Casimir bounds for V₆Cr₆ as a 12-site fragment of the body-centred cubic lattice

Sites 1…5, 7 are V⁴⁺ (s = 1/2); sites 6, 8…12 are Cr³⁺ (s = 3/2). H = Σ J Sᵢ·Sⱼ over 20 bonds (model values, cm⁻¹):
J = 20 on 1–5, 2–7, 3–5, 4–7
J = 10 on 1–6, 2–6, 3–6, 4–6, 5–8, 5–10, 7–9, 7–11
J = 8 on 6–8, 6–9, 6–10, 6–11, 8–12, 9–12, 10–12, 11–12
Bound E₀, the lowest of its 262,144 energies, by splitting H into solvable pieces.

Bounds are rounded outwards (lower ones down, upper ones up). Gaps, the slack and its shares come from the printed numbers.

If H is a sum of pieces, E₀ is at least the sum of their lowest eigenvalues. S(A) sums the spins on the sites A, so S(A)² = Σ s(s+1) + 2Σ Sᵢ·Sⱼ. Two such spins of sizes a and b, coupled to c (written a ⊗ b → c), have S(A)·S(B) = [c(c+1) − a(a+1) − b(b+1)]/2. Images are under the 32 symmetries generated by (9 11), (8 10), (2 4) and (1 2)(3 4)(5 7)(8 9)(10 11).

Minimizing each bond, E₀ ≥ −4×20×(1/2)×(1/2 + 1) − 8×10×(1/2)×(3/2 + 1) − 8×8×(3/2)×(3/2 + 1) = −400. That would need S₆·S(1,2,3,4,8,9,10,11) = −4×1.25 − 4×3.75 = −20, below its minimum −13.5.

A star is a site with some of its neighbours. A linear program shares the couplings among stars:
  8 S₆·S(1,2,3,4,8,9,10,11) ≥ −8×(3/2)×(8 + 1) = −108
  10 S₅·S(1,3,8,10) ≥ −10×(1/2)×(4 + 1) = −25; likewise S₇·S(2,4,9,11)
  8 S₁₂·S(8,9,10,11) ≥ −8×(3/2)×(6 + 1) = −84
  2 S₁·S(5,6) ≥ −2×(1/2)×(2 + 1) = −3; likewise S₂·S(6,7), S₃·S(5,6) and S₄·S(6,7)
  8 S₅·S(1,3) ≥ −8×(1/2)×(1 + 1) = −8; likewise S₇·S(2,4)
Pairs in several pieces get their full J: 10 + 8 + 2 = 20 on 1–5; 8 + 2 = 10 on 1–6 (and pairs equivalent by symmetry). So E₀ ≥ −108 − 2×25 − 84 − 4×3 − 2×8 = −270. Bicliques such as S(5,6)·S(1,3,8,10) gain nothing.

Any state's mean energy bounds E₀ from above. A collinear state with 5, 6, 7, 12 down satisfies every bond and gives −8×18 − 8×7.5 − 4×5 = −224. In a coupled state Sᵢ acts as gᵢS(A) (projection theorem), with g = 1 at first. Joining A to B adds the energy K times the product S(A)·S(B), where K = Σ J gᵢgⱼ over the bonds between them:
  Align S(1,3,8,10) to 4: g = 1/8 for s = 1/2 and 3/8 for s = 3/2.
  Align S(2,4,9,11) to 4: g = 1/8 for s = 1/2 and 3/8 for s = 3/2.
  Align S(6,12) to 3: g = 1/2.
  S(2,4,9,11) with S₇, 4 ⊗ 1/2 → 7/2: product (15.75 − 20 − 0.75)/2 = −2.5, K = 2×20×(1/8) + 2×10×(3/8) = 12.5, energy −31.25; g scales by (20 − 2.5)/15.75 = 10/9 and −1/9.
  S(1,3,8,10) with S₅, 4 ⊗ 1/2 → 7/2: product (15.75 − 20 − 0.75)/2 = −2.5, K = 2×20×(1/8) + 2×10×(3/8) = 12.5, energy −31.25; g scales by (20 − 2.5)/15.75 = 10/9 and −1/9.
  S(1,3,5,8,10) with S(2,4,7,9,11), 7/2 ⊗ 7/2 → 7: product (56 − 15.75 − 15.75)/2 = 12.25, K = 0, energy 0; g scales by 1/2 and 1/2.
  S(1…5,7…11) with S(6,12), 7 ⊗ 3 → 4: product (20 − 56 − 12)/2 = −24, K = 4×10×(5/72)×(1/2) + 8×8×(5/24)×(1/2) = 145/18, energy −580/3.
So E₀ ≤ −2×31.25 − 580/3 = −1535/6, with S = 4.

method | certified E₀ | relative gap to −260.25
20 bonds | ≥ −400.00 | 54%
+ 300 stars | ≥ −270.00 | 3.7%
+ 37 bicliques | ≥ −270.00 | 3.7%
+ mixtures of S(A)², S(B)², S(A)·S(B) on pairs, ≤ 6 connected sites, stars or bicliques (0.1 s) | ≥ −270.00 | 3.7%
SDP, ⟨O†O⟩ ≥ 0 for O linear in the spins (18 moments, <0.1 s) | ≥ −434.17 | 67%
SDP, O quadratic (285 moments, 0.2 s) | ≥ −260.39 | 0.054%
collinear | ≤ −224.00 | 14%
coupled | ≤ −255.83 | 1.7%
matrix-product state (37 multiplets kept, S = 4, 0.7 s) | ≤ −260.25 | 0

Uncertified ⟨Sᵢ·Sⱼ⟩, averaged over images, in the matrix-product state (coupled state in brackets): −0.38 (−0.31) on 1–5, −0.84 (−0.83) on 1–6, −0.84 (−0.94) on 5–8, −2.49 (−2.50) on 6–8, −2.61 (−2.50) on 8–12. The last split's slack, −260.25 + 270 = 9.75, divides among its pieces by how far their means in that state (from unrounded correlations) exceed their minima:
piece | mean | minimum | share with images
8 S₅·S(1,3) | −6.02 | −8 | 41%
2 S₁·S(5,6) | −2.44 | −3 | 23%
10 S₅·S(1,3,8,10) | −24.25 | −25 | 15%
8 S₆·S(1,2,3,4,8,9,10,11) | −106.57 | −108 | 15%
8 S₁₂·S(8,9,10,11) | −83.40 | −84 | 6%